³⁰Al in Elliott's model with Majorana exchange and spin–orbit coupling: Casimir bounds

³⁰Al is modelled as five protons and nine neutrons in the sd shell, a finite basis of six oscillator orbitals, outside ¹⁶O. In MeV,
H = −0.02 Q·Q − 0.2 M − 0.5 Σl·s,
where Q = Σ √(16π/5) r²Y₂ is Elliott's quadrupole operator within the shell (oscillator length 1), M sums the exchange of positions over all pairs, and Σl·s is the spin–orbit coupling. Bound the ground-state energy E.

Bounds are rounded outwards (lower ones down, upper ones up). Gaps come from the printed numbers.

E is at least the sum of the terms' separate minima, which group theory bounds. Q·Q = 4C − 3L(L + 1) ≤ 4C, with the SU(3) Casimir C = λ² + μ² + λμ + 3λ + 3μ. The orbital symmetry is a Young diagram of 14 boxes, with at most four columns (for the four spin–isospin states), the first two holding at least 9. Its greatest C comes from giving its rows to orbitals (n_z, n_x, n_y) in an extreme order, with λ = Σ(n_z − n_x) and μ = Σ(n_x − n_y). For [4 4 3 2 1],
4·(2,0,0) + 4·(1,1,0) + 3·(0,2,0) + 2·(1,0,1) + (0,1,1) = (14, 11, 3), so (λ, μ) = (3, 8) and C = 130.
Another order gives 4·(2,0,0) + 4·(1,1,0) + 3·(1,0,1) + 2·(0,2,0) + (0,1,1) = (15, 9, 4), so (λ, μ) = (6, 5) and C = 124.
M is fixed by the diagram, as pairs in a row minus pairs in a column: 16 − 20 = −4.
The best eight of the 13 diagrams are:
diagram | quanta | (λ, μ) | C | M | −0.08 C − 0.2 M
[4 4 3 2 1] | (14, 11, 3) | (3, 8) | 130 | −4 | −9.6
[4 4 2 2 2] | 4·(2,0,0) + 4·(1,1,0) + 2·(1,0,1) + 2·(0,2,0) + 2·(0,1,1) = (14, 10, 4) | (4, 6) | 106 | −7 | −7.08
[4 3 3 3 1] | 4·(2,0,0) + 3·(1,1,0) + 3·(1,0,1) + 3·(0,2,0) + (0,1,1) = (14, 10, 4) | (4, 6) | 106 | −7 | −7.08
[4 4 3 1 1 1] | 4·(2,0,0) + 4·(1,1,0) + 3·(1,0,1) + (0,2,0) + (0,1,1) + (0,0,2) = (15, 7, 6) | (8, 1) | 100 | −7 | −6.6
[4 3 3 2 2] | 4·(2,0,0) + 3·(1,1,0) + 3·(0,2,0) + 2·(1,0,1) + 2·(0,1,1) = (13, 11, 4) | (2, 7) | 94 | −9 | −5.72
[4 4 2 2 1 1] | 4·(2,0,0) + 4·(1,1,0) + 2·(1,0,1) + 2·(0,2,0) + (0,1,1) + (0,0,2) = (14, 9, 5) | (5, 4) | 88 | −9 | −5.24
[4 3 3 2 1 1] | 4·(2,0,0) + 3·(1,1,0) + 3·(1,0,1) + 2·(0,2,0) + (0,1,1) + (0,0,2) = (14, 8, 6) | (6, 2) | 76 | −11 | −3.88
[3 3 3 3 2] | 3·(2,0,0) + 3·(1,1,0) + 3·(1,0,1) + 3·(0,2,0) + 2·(0,1,1) = (12, 11, 5) | (1, 6) | 64 | −13 | −2.52

Next, l·s is 1 in d5/2, 0 in s1/2 and −3/2 in d3/2. Filling in that order with protons and with neutrons, Σl·s ≤ [5·1] + [6·1 + 2·0 + 1·(−3/2)] = 19/2. Together, E ≥ −9.6 − 0.5·(19/2) = −14.35 MeV.

The density-matrix conditions DQG (⟨O†O⟩ ≥ 0 for O quadratic in the nucleon operators) and T1, T2 (⟨O†O + OO†⟩ ≥ 0 for cubic O), averaged over isospin with ⟨T²⟩ ≥ 6, treat the terms together. The caps Q·Q ≤ 520, M ≤ −4 and Σl·s ≤ 19/2 can be added to them. Gaps to the best upper bound are shares of the quadrupole energy's cap, 10.4 MeV, and the relaxations' means are uncertified.
method | bound | gap | ⟨Q·Q⟩ | ⟨M⟩ | ⟨Σl·s⟩ | time
separate minima | ≥ −14.35 | 39% | – | – | – | –
DQG | ≥ −17.26 | 67% | 842.88 | 0.31 | 0.68 | 70 ms
DQG, caps | ≥ −12.96 | 25% | 520.00 | −4.00 | 6.70 | 70 ms
DQG, T1, T2 | ≥ −12.65 | 22% | 568.10 | −1.76 | 3.27 | 0.8 s
DQG, T1, T2, caps | ≥ −12.03 | 16% | 517.90 | −4.00 | 4.94 | 0.8 s
Hartree–Fock | ≤ −9.15 | – | 421.53 | −4.28 | 3.16 | 0.2 s
diagonalization | ≤ −10.33 | – | 483.23 | −4.24 | 3.03 | 3 s

The DQG optimum exceeds Q·Q's cap by 322.88 and M's cap by 4.31. Adding one cap alone raises its bound to −13.12 for Q·Q and −15.32 for M, and the other changes nothing to these digits. With T1 and T2, the optimum exceeds Q·Q's cap by 48.1 and M's cap by 2.24. Bounding only the mean of T² admits states of lower isospin, for which these caps needn't hold. In the best trial state, the terms fall short of their caps by 0.02·(520 − 483.23) ≈ 0.74 MeV (Q·Q), 0.2·(−4 − (−4.24)) ≈ 0.05 MeV (M) and 0.5·(9.5 − 3.03) ≈ 3.24 MeV (Σl·s). In all, −12.03 ≤ E ≤ −10.33 MeV, with the lower bound from the row for DQG, T1, T2 and caps, whose own certificate isn't printed. Since no other term can pass its cap, the ground state has ⟨Q·Q⟩ ≥ (10.33 − 0.2·(−4) − 0.5·(19/2))/0.02 ≥ 319.